A one-dimensional cluster A₂BC with contact forces

The real line holds two bosons A of mass 4, one particle B of mass 1 and one particle C of mass 2. H = Σpᵢ²/2mᵢ + Σgᵢⱼδ(xᵢ − xⱼ) over six pairs (ħ = 1), where g(AA) = 1, g(AB) = −1, g(AC) = −3 and g(BC) = −3. Is A₂BC stable, and where is the bottom E of its spectrum?

Decimal bounds, including those on the margin of stability, are rounded outwards (lower ones down, upper ones up). Percentages come from the printed bounds.

A pair of reduced mass μ has the cusp exp(−κ|x|), with κ = −μg: κ(AA) = −1 × 2 = −2, κ(AB) = 1 × 4/5 = 4/5, κ(AC) = 3 × 4/3 = 4 and κ(BC) = 3 × 2/3 = 2. So AB is bound at −½ × 4/5 × 1 = −2/5, AC is bound at −½ × 4 × 3 = −6 and BC is bound at −½ × 2 × 3 = −3.

Hall–Post: the internal kinetic energy is the sum of the pairs' relative ones with weights (mᵢ + mⱼ)/11, and each weight divides that pair's energy. Dropping the AA repulsion leaves E ≥ −2 × (2/5)/(5/11) − 2 × 6/(6/11) − 3/(3/11) = −869/25 = −34.7600.

Barta: E is at least the least Hψ/ψ of any positive ψ. The product ψ of the six cusps cancels every δ, and decays in each gap at the rate a = Σκ of the pairs spanning it. With vᵢ = −∂ᵢ ln ψ/mᵢ, the six orderings up to reflection have
ordering | a | v | Hψ/ψ = −Σ½mv² | probability
AABC | 14/5, 48/5, 10 | −7/10, −17/10, −2/5, 5 | −49/50 − 289/50 − 2/25 − 25 = −796/25 | 63/1262
AACB | 14/5, 48/5, 18/5 | −7/10, −17/10, 3, 18/5 | −49/50 − 289/50 − 9 − 162/25 = −556/25 | 175/1262
ABAC | 14/5, 24/5, 10 | −7/10, −2, −13/10, 5 | −49/50 − 2 − 169/50 − 25 = −784/25 | 63/631
ABCA | 14/5, 24/5, 14/5 | −7/10, −2, 1, 7/10 | −49/50 − 2 − 1 − 49/50 = −124/25 | 225/631
ACAB | 14/5, 24/5, 18/5 | −7/10, −1, 3/10, 18/5 | −49/50 − 1 − 9/50 − 162/25 = −216/25 | 175/631
BAAC | 18/5, 24/5, 10 | −18/5, −3/10, −13/10, 5 | −162/25 − 9/50 − 169/50 − 25 = −876/25 | 49/631
The least value, in BAAC, proves E ≥ −876/25 = −35.0400. The probabilities go as 1/Πa, and averaging gives E ≤ −46348/3155 ≤ −14.6903.

The v need not be a gradient. Squaring ∂ᵢ + mᵢvᵢ proves E ≥ −max Σ½mv² whenever the separation speeds of two neighbours, before and after their exchange, add up to at least −2g: −2 for AA, 2 for AB, 6 for AC and 6 for BC. The optimum rounds to this, with v reversed and negated in mirror images.
ordering | v | Σ½mv²
AABC | −0.39, −1.39, −0.61, 3.87 | 19.33135
AACB | −0.6, −1.6, 2.41, 3.93 | 19.37055
ABAC | −1.11, −1.64, −0.42, 3.9 | 19.3718
ABCA | −1.8, −2.51, 0.49, 2.17 | 19.28795
ACAB | −1.93, −0.7, 1.29, 4 | 19.268
BAAC | −2.62, −0.09, −1.09, 3.68 | 19.367
In BAAC, for instance, BA has 2.53 − 0.53 = 2 with ABAC, AA has 2 × (−1) = −2 and AC has 4.77 + 1.23 = 6 with BACA. Hence E ≥ −19.3718.

For an upper bound, let the rate in a gap depend freely on the two groups that it separates: a = 5.1 for A–ABC, 3.7 for B–A₂C, 8.6 for C–A₂B, 9.1 for A₂–BC and 6.8 for AB–AC.
ordering | probability, rounded to sum to 1 | v | Σ½mv² | contacts Σga
AABC | 0.0842 | −1.275, −1, 0.5, 4.3 | 23.87 | 5.1 − 9.1 − 25.8 = −29.8
AACB | 0.1958 | −1.275, −1, 2.7, 3.7 | 19.39 | 5.1 − 27.3 − 11.1 = −33.3
ABAC | 0.1127 | −1.275, −1.7, −0.45, 4.3 | 23.59 | −5.1 − 6.8 − 25.8 = −37.7
ABCA | 0.1900 | −1.275, −1.7, 0.85, 1.275 | 8.670 | −5.1 − 20.4 − 15.3 = −40.8
ACAB | 0.2620 | −1.275, −0.85, 0.775, 3.7 | 12.02 | −15.3 − 20.4 − 3.7 = −39.4
BAAC | 0.1553 | −3.7, −0.775, −0.45, 4.3 | 26.94 | −3.7 + 6.8 − 25.8 = −22.7
The unrounded entries give E ≤ −17.4328, and sums of 3, 8 and 24 such functions, with identical particles told apart and then symmetrized, give −17.8263, −17.9676 and −18.0167 (1.1 s).

Against E ≤ −18.0167, relative gaps are 93% for Hall–Post, 94% for Barta and 7.3% for the unrounded v, whose bound is −19.3347 (10 ms). Dropping the AA repulsion lowers that to −21.356. Uncertified, the optimum's multipliers (and the trial state) give probability 0.208 (0.253) to ACAB, 0.217 (0.201) to AACB and 0.219 (0.171) to BAAC, the trial state's three likeliest orderings, while ⟨δ⟩ is 1.34 (2.18) for AA, 2.19 (2.29) for AB, 4.52 (4.22) for AC and 2.83 (2.76) for BC.

The same bound on the fragments gives thresholds of at least −12.2500 for B + A₂C, at least −11.2575 for A + ABC, −32/5 for AB + AC, −3 for A₂ + BC and at least −0.9236 for C + A₂B. So A₂BC is stable, by at least 5.7667, or about 32% of |E|.